Bounding H² instead of H: an Ising model with transverse fields on some sites on a triangle with a tail

Each site has a spin ½ with Pauli matrices X, Y, Z, and a string is a product of these. Enclose the lowest eigenvalue E₀ of
  (a) H = −Z₁Z₂ − 2Z₁Z₃ − 2Z₂Z₃ − 4Z₃Z₄ − X₃ − 3X₄
  (b) H = 4Z₁Z₂ + Z₁Z₃ + Z₂Z₃ + Z₃Z₄ − 3X₃ − 2X₄
  (c) H = −4Z₁Z₂ − 2Z₁Z₃ − 2Z₂Z₃ − 2Z₃Z₄ − 4X₃ − X₄

Bounds are rounded outwards (lower ones down, upper ones up). Percentages come from the rounded numbers as printed.

(a) A sum Σ aP of mutually anticommuting strings squares to Σ a², so it is at least −√(Σ a²). Splitting the terms into such groups,
  −X₃ − 2Z₁Z₃ ≥ −√(1 + 4) = −√5
  −3X₄ − 4Z₃Z₄ ≥ −√(9 + 16) = −5
  −Z₁Z₂ − 2Z₂Z₃ ≥ −3 (term by term)
and E₀ ≥ −8 − √5 ≥ −10.2361.

In H², only commuting pairs leave cross terms:
  2(−Z₁Z₂)(−2Z₁Z₃) = 4Z₂Z₃
  2(−Z₁Z₂)(−2Z₂Z₃) = 4Z₁Z₃
  2(−Z₁Z₂)(−4Z₃Z₄) = 8Z₁Z₂Z₃Z₄
  2(−Z₁Z₂)(−X₃) = 2Z₁Z₂X₃
  2(−Z₁Z₂)(−3X₄) = 6Z₁Z₂X₄
  2(−2Z₁Z₃)(−2Z₂Z₃) = 8Z₁Z₂
  2(−2Z₁Z₃)(−4Z₃Z₄) = 16Z₁Z₄
  2(−2Z₁Z₃)(−3X₄) = 12Z₁Z₃X₄
  2(−2Z₂Z₃)(−4Z₃Z₄) = 16Z₂Z₄
  2(−2Z₂Z₃)(−3X₄) = 12Z₂Z₃X₄
  2(−X₃)(−3X₄) = 6X₃X₄
So H² = 35 + 4Z₂Z₃ + 4Z₁Z₃ + 8Z₁Z₂Z₃Z₄ + 2Z₁Z₂X₃ + 6Z₁Z₂X₄ + 8Z₁Z₂ + 16Z₁Z₄ + 12Z₁Z₃X₄ + 16Z₂Z₄ + 12Z₂Z₃X₄ + 6X₃X₄.

Grouping again,
  2Z₁Z₂X₃ + 4Z₁Z₃ ≤ √(4 + 16) = 2√5
  6Z₁Z₂X₄ + 8Z₁Z₂Z₃Z₄ ≤ √(36 + 64) = 10
  6X₃X₄ + 12Z₁Z₃X₄ + 16Z₁Z₄ ≤ √(36 + 144 + 256) = 2√109
  12Z₂Z₃X₄ + 16Z₂Z₄ ≤ √(144 + 256) = 20
  8Z₁Z₂ + 4Z₂Z₃ ≤ 12 (term by term)
Thus H² ≤ 77 + 2√5 + 2√109 and E₀ ≥ −10.117.

For an upper bound, take these blocks side by side (unnormalized, with Z = 1 on ↑):
  |↑↑⟩ on sites 1 and 2, with ⟨Z₁⟩ = ⟨Z₂⟩ = ⟨Z₁Z₂⟩ = 1
  3|↑↑⟩ + |↑↓⟩ on sites 3 and 4, with ⟨X₃⟩ = 0, ⟨Z₃⟩ = 1, ⟨X₄⟩ = 3/5, ⟨Z₃Z₄⟩ = 4/5
A term's mean is the product of its parts' means in the blocks. This gives ⟨H⟩ = −1 − 2 − 2 − 4·(4/5) − 3·(3/5) = −10.

Hence −10.117 ≤ E₀ ≤ −10, a gap of 1.2% of the trial energy's depth below the spectrum's mean (at 0). Numerically (uncertified) E₀ ≈ −10.0801, so the upper bound has 68% of the slack.

(b) Grouping the terms,
  −3X₃ + Z₁Z₃ ≥ −√(9 + 1) = −√10
  −2X₄ + Z₃Z₄ ≥ −√(4 + 1) = −√5
  4Z₁Z₂ + Z₂Z₃ ≥ −5 (term by term)
and E₀ ≥ −5 − √5 − √10 ≥ −10.3984.

The cross terms are
  2(4Z₁Z₂)(Z₁Z₃) = 8Z₂Z₃
  2(4Z₁Z₂)(Z₂Z₃) = 8Z₁Z₃
  2(4Z₁Z₂)(Z₃Z₄) = 8Z₁Z₂Z₃Z₄
  2(4Z₁Z₂)(−3X₃) = −24Z₁Z₂X₃
  2(4Z₁Z₂)(−2X₄) = −16Z₁Z₂X₄
  2(Z₁Z₃)(Z₂Z₃) = 2Z₁Z₂
  2(Z₁Z₃)(Z₃Z₄) = 2Z₁Z₄
  2(Z₁Z₃)(−2X₄) = −4Z₁Z₃X₄
  2(Z₂Z₃)(Z₃Z₄) = 2Z₂Z₄
  2(Z₂Z₃)(−2X₄) = −4Z₂Z₃X₄
  2(−3X₃)(−2X₄) = 12X₃X₄
So H² = 32 + 8Z₂Z₃ + 8Z₁Z₃ + 8Z₁Z₂Z₃Z₄ − 24Z₁Z₂X₃ − 16Z₁Z₂X₄ + 2Z₁Z₂ + 2Z₁Z₄ − 4Z₁Z₃X₄ + 2Z₂Z₄ − 4Z₂Z₃X₄ + 12X₃X₄. Shifting H cancels Z₂Z₃ and Z₁Z₃: (H − 4)² = 48 + 8Z₁Z₂Z₃Z₄ − 24Z₁Z₂X₃ − 16Z₁Z₂X₄ − 30Z₁Z₂ + 2Z₁Z₄ − 4Z₁Z₃X₄ + 2Z₂Z₄ − 4Z₂Z₃X₄ − 8Z₃Z₄ + 12X₃X₄ + 24X₃ + 16X₄.

Grouping again,
  24X₃ − 4Z₁Z₃X₄ + 8Z₁Z₂Z₃Z₄ ≤ √(576 + 16 + 64) = 4√41
  −24Z₁Z₂X₃ − 4Z₂Z₃X₄ − 8Z₃Z₄ ≤ √(576 + 16 + 64) = 4√41
  16X₄ + 2Z₂Z₄ ≤ √(256 + 4) = 2√65
  −16Z₁Z₂X₄ + 2Z₁Z₄ ≤ √(256 + 4) = 2√65
  −30Z₁Z₂ + 12X₃X₄ ≤ 42 (term by term)
Thus (H − 4)² ≤ 90 + 8√41 + 4√65 and E₀ ≥ −9.171.

For an upper bound, take these blocks side by side:
  |↑↓⟩ on sites 1 and 2, with ⟨Z₁⟩ = 1, ⟨Z₂⟩ = ⟨Z₁Z₂⟩ = −1
  4|↑↑⟩ + 5|↑↓⟩ + 5|↓↑⟩ + 4|↓↓⟩ on sites 3 and 4, with ⟨X₃⟩ = ⟨X₄⟩ = 40/41, ⟨Z₃⟩ = 0, ⟨Z₃Z₄⟩ = −9/41
This gives ⟨H⟩ = 4·(−1) − 9/41 − 3·(40/41) − 2·(40/41) = −373/41 ≤ −9.0975.

Hence −9.171 ≤ E₀ ≤ −9.0975, a gap of 0.81% of the trial energy's depth below the spectrum's mean (at 0). Numerically E₀ ≈ −9.0990, so the lower bound has 98% of the slack.

(c) Grouping the terms,
  −4X₃ − 2Z₁Z₃ ≥ −√(16 + 4) = −2√5
  −X₄ − 2Z₃Z₄ ≥ −√(1 + 4) = −√5
  −4Z₁Z₂ − 2Z₂Z₃ ≥ −6 (term by term)
and E₀ ≥ −6 − 3√5 ≥ −12.7083.

The cross terms are
  2(−4Z₁Z₂)(−2Z₁Z₃) = 16Z₂Z₃
  2(−4Z₁Z₂)(−2Z₂Z₃) = 16Z₁Z₃
  2(−4Z₁Z₂)(−2Z₃Z₄) = 16Z₁Z₂Z₃Z₄
  2(−4Z₁Z₂)(−4X₃) = 32Z₁Z₂X₃
  2(−4Z₁Z₂)(−X₄) = 8Z₁Z₂X₄
  2(−2Z₁Z₃)(−2Z₂Z₃) = 8Z₁Z₂
  2(−2Z₁Z₃)(−2Z₃Z₄) = 8Z₁Z₄
  2(−2Z₁Z₃)(−X₄) = 4Z₁Z₃X₄
  2(−2Z₂Z₃)(−2Z₃Z₄) = 8Z₂Z₄
  2(−2Z₂Z₃)(−X₄) = 4Z₂Z₃X₄
  2(−4X₃)(−X₄) = 8X₃X₄
So H² = 45 + 16Z₂Z₃ + 16Z₁Z₃ + 16Z₁Z₂Z₃Z₄ + 32Z₁Z₂X₃ + 8Z₁Z₂X₄ + 8Z₁Z₂ + 8Z₁Z₄ + 4Z₁Z₃X₄ + 8Z₂Z₄ + 4Z₂Z₃X₄ + 8X₃X₄.

Grouping again,
  32Z₁Z₂X₃ + 16Z₁Z₃ ≤ √(1024 + 256) = 16√5
  16Z₂Z₃ + 8X₃X₄ ≤ √(256 + 64) = 8√5
  8Z₁Z₂X₄ + 16Z₁Z₂Z₃Z₄ ≤ √(64 + 256) = 8√5
  4Z₁Z₃X₄ + 8Z₁Z₄ ≤ √(16 + 64) = 4√5
  4Z₂Z₃X₄ + 8Z₂Z₄ ≤ √(16 + 64) = 4√5
  8Z₁Z₂ ≤ 8
Thus H² ≤ 53 + 40√5 and E₀ ≥ −11.935.

For an upper bound, take these blocks side by side:
  |↑↑⟩ on sites 1 and 2, with ⟨Z₁⟩ = ⟨Z₂⟩ = ⟨Z₁Z₂⟩ = 1
  7|↑↑⟩ + 2|↑↓⟩ + 2|↓↑⟩ + |↓↓⟩ on sites 3 and 4, with ⟨X₃⟩ = ⟨X₄⟩ = 16/29, ⟨Z₃⟩ = 24/29, ⟨Z₃Z₄⟩ = 21/29
This gives ⟨H⟩ = −4 − 2·(24/29) − 2·(24/29) − 2·(21/29) − 4·(16/29) − 16/29 = −334/29 ≤ −11.5172.

Hence −11.935 ≤ E₀ ≤ −11.5172, a gap of 3.6% of the trial energy's depth below the spectrum's mean (at 0). Numerically E₀ ≈ −11.5230, so the lower bound has 99% of the slack.